4 to 28 fermions held together by a Yukawa potential

N identical fermions move in the three-dimensional continuum at zero total momentum, with H = Σpᵢ²/2m + Σv(rᵢⱼ) over all pairs and v(r) = −exp(−0.05r)/r. Units are ħ = m = 1. They have two spin states. Bound the bottom E of the spectrum when these hold 2 + 2, 3 + 1, 8 + 2 or 20 + 8 particles.

Bounds are rounded outwards (lower ones down, upper ones up), with each boson energy in the summary rounded up. Gaps come from the printed numbers.

Pairs. At zero total momentum H is the sum over pairs of ap² + v with a = 2/N (Hall–Post), so an even pair is above that operator's lowest even level, and an odd pair above its lowest odd one (0 if there is none). Even pairs outnumber odd ones by at most Σ(column − row) over the Young diagram whose columns are the spin populations.
Stars. H is also half the sum, over each choice of a central particle, of the others moving independently around it in ap² + v with a = 1/(N − 1) (Lévy-Leblond). They must fill its levels by Pauli's rule. Let Fₙ be the sum of the lowest n states; labels such as 1p count the levels within a partial wave. A spin state with n particles then contributes [(N − n)Fₙ + nFₙ₋₁]/2.
Upper bounds come from determinants of oscillator orbitals, the lowest being exp(−r²/2s), filled in the order x, y, z, xx, xy, xz, yy, …. With Q quanta, their internal kinetic energy is (Q + (3/2)(N − 1))/2s, and their potential energy is a sum of Talmi integrals Iₖ, the means of v in the densities r²ᵏ exp(−r²/2s). As v is concave in r², any tangent α + λr² lies above it, and that solvable problem bounds E from the same side (envelope theory).

N = 2 + 2. At a = 1/2 the even and odd levels are at least −0.4519 and −0.0808. The diagram gives 0, so at least 3 of the 6 pairs are odd, and E ≥ 3 × (−0.4519) + 3 × (−0.0808) ≥ −1.599. At a = 1/3 the lowest states are at or above −0.7013 (1s) and −0.1422 (2s), so E ≥ 2 F₂ + 2 F₁ = 2 × (−0.8435) + 2 × (−0.7013) ≥ −3.090. The determinant has Q = 2 and ⟨H⟩ = 3.25/s + (11/4)I₀ + (5/2)I₁ + (3/4)I₂. At s = 2.92, I₀, I₁, … ≈ −0.4202, −0.2655, −0.2041, so ⟨H⟩ ≈ 1.113 − 1.972 and E ≤ −0.859. The tangent at r = 4.82 has α ≈ −0.2642 and λ ≈ 0.004354, so E ≤ 6α + 6.5√(8λ) ≤ −0.372.

N = 3 + 1. At a = 1/2 the even and odd levels are at least −0.4519 and −0.0808. The diagram gives −2, so at least 4 of the 6 pairs are odd, and E ≥ 2 × (−0.4519) + 4 × (−0.0808) ≥ −1.227. At a = 1/3 the lowest states are at or above −0.7013 (1s), −0.1422 (2s) and −0.1415 (1p ×3), so E ≥ 0.5 F₃ + 1.5 F₂ + 1.5 F₁ = 0.5 × (−0.9850) + 1.5 × (−0.8435) + 1.5 × (−0.7013) ≥ −2.810. The determinant has Q = 2 and ⟨H⟩ = 3.25/s + 2I₀ + 4I₁. At s = 3.11, I₀, I₁, … ≈ −0.4058, −0.2560, so ⟨H⟩ ≈ 1.0450 − 1.8356 and E ≤ −0.790. The tangent at r = 4.82 has α ≈ −0.2642 and λ ≈ 0.004354, so E ≤ 6α + 6.5√(8λ) ≤ −0.372.

N = 8 + 2. At a = 1/5 the even and odd levels are at least −1.201 and −0.265. The diagram gives −27, so at least 36 of the 45 pairs are odd, and E ≥ 9 × (−1.201) + 36 × (−0.265) ≥ −20.35. At a = 1/9 the lowest states are at or above −2.201 (1s), −0.515 (2s), −0.514 (1p ×3) and −0.204 (3s, 2p ×3), so E ≥ F₈ + 4 F₇ + 4 F₂ + F₁ = 1 × (−4.870) + 4 × (−4.666) + 4 × (−2.716) + 1 × (−2.201) ≥ −36.60. The determinant has Q = 12 and ⟨H⟩ = 12.75/s + (55/8)I₀ + (259/8)I₁ − (83/8)I₂ + (129/8)I₃. At s = 1.12, I₀, I₁, … ≈ −0.7060, −0.4553, −0.3553, −0.2983, so ⟨H⟩ ≈ 11.384 − 20.718 and E ≤ −9.33. The tangent at r = 3.25 has α ≈ −0.41357 and λ ≈ 0.014393, so E ≤ 45α + 25.5√(20λ) ≤ −4.92.

N = 20 + 8. At a = 1/14 the even and odd levels are at least −3.451 and −0.826. The diagram gives −210, so at least 294 of the 378 pairs are odd, and E ≥ 84 × (−3.451) + 294 × (−0.826) ≥ −533. At a = 1/27 the lowest states are at or above −6.701 (1s), −1.639 (2s), −1.638 (1p ×3), −0.702 (3s, 2p ×3), −0.701 (1d ×5), −0.375 (4s) and −0.374 (3p ×3, 2d ×5), so E ≥ 4 F₂₀ + 10 F₁₉ + 10 F₈ + 4 F₇ = 4 × (−21.812) + 10 × (−21.438) + 10 × (−15.360) + 4 × (−14.658) ≥ −514. The determinant has Q = 56 and ⟨H⟩ = 48.25/s + (2615/64)I₀ + (14505/64)I₁ − (5285/32)I₂ + (10921/32)I₃ − (12285/64)I₄ + (8085/64)I₅. At s = 0.281, I₀, I₁, … ≈ −1.456, −0.9548, −0.7544, −0.6400, −0.5637, −0.5083, so ⟨H⟩ ≈ 172 − 326 and E ≤ −154. The tangent at r = 1.83 has α ≈ −0.7708 and λ ≈ 0.08126, so E ≤ 378α + 96.5√(56λ) ≤ −85.

Summary. The first bound puts every pair in the even level. The gap is between the best lower bound and the upper one, relative to the size of the lower bound.
N | no Pauli rule | parity | stars | upper bound | gap
2 + 2 | −2.712 | −1.599 | −3.090 | −0.859 | 46% (parity)
3 + 1 | −2.712 | −1.227 | −2.810 | −0.790 | 36% (parity)
8 + 2 | −54.05 | −20.35 | −36.60 | −9.33 | 54% (parity)
20 + 8 | −1305 | −533 | −514 | −154 | 70% (stars)
Subtracting the energy of a Gaussian state of as many bosons proves that antisymmetry costs at least −1.599 + 2.257 = 0.658 for N = 2 + 2, −1.227 + 2.257 = 1.030 for N = 3 + 1, −20.35 + 45.52 = 25.17 for N = 10 and −514 + 1104 = 590 for N = 28.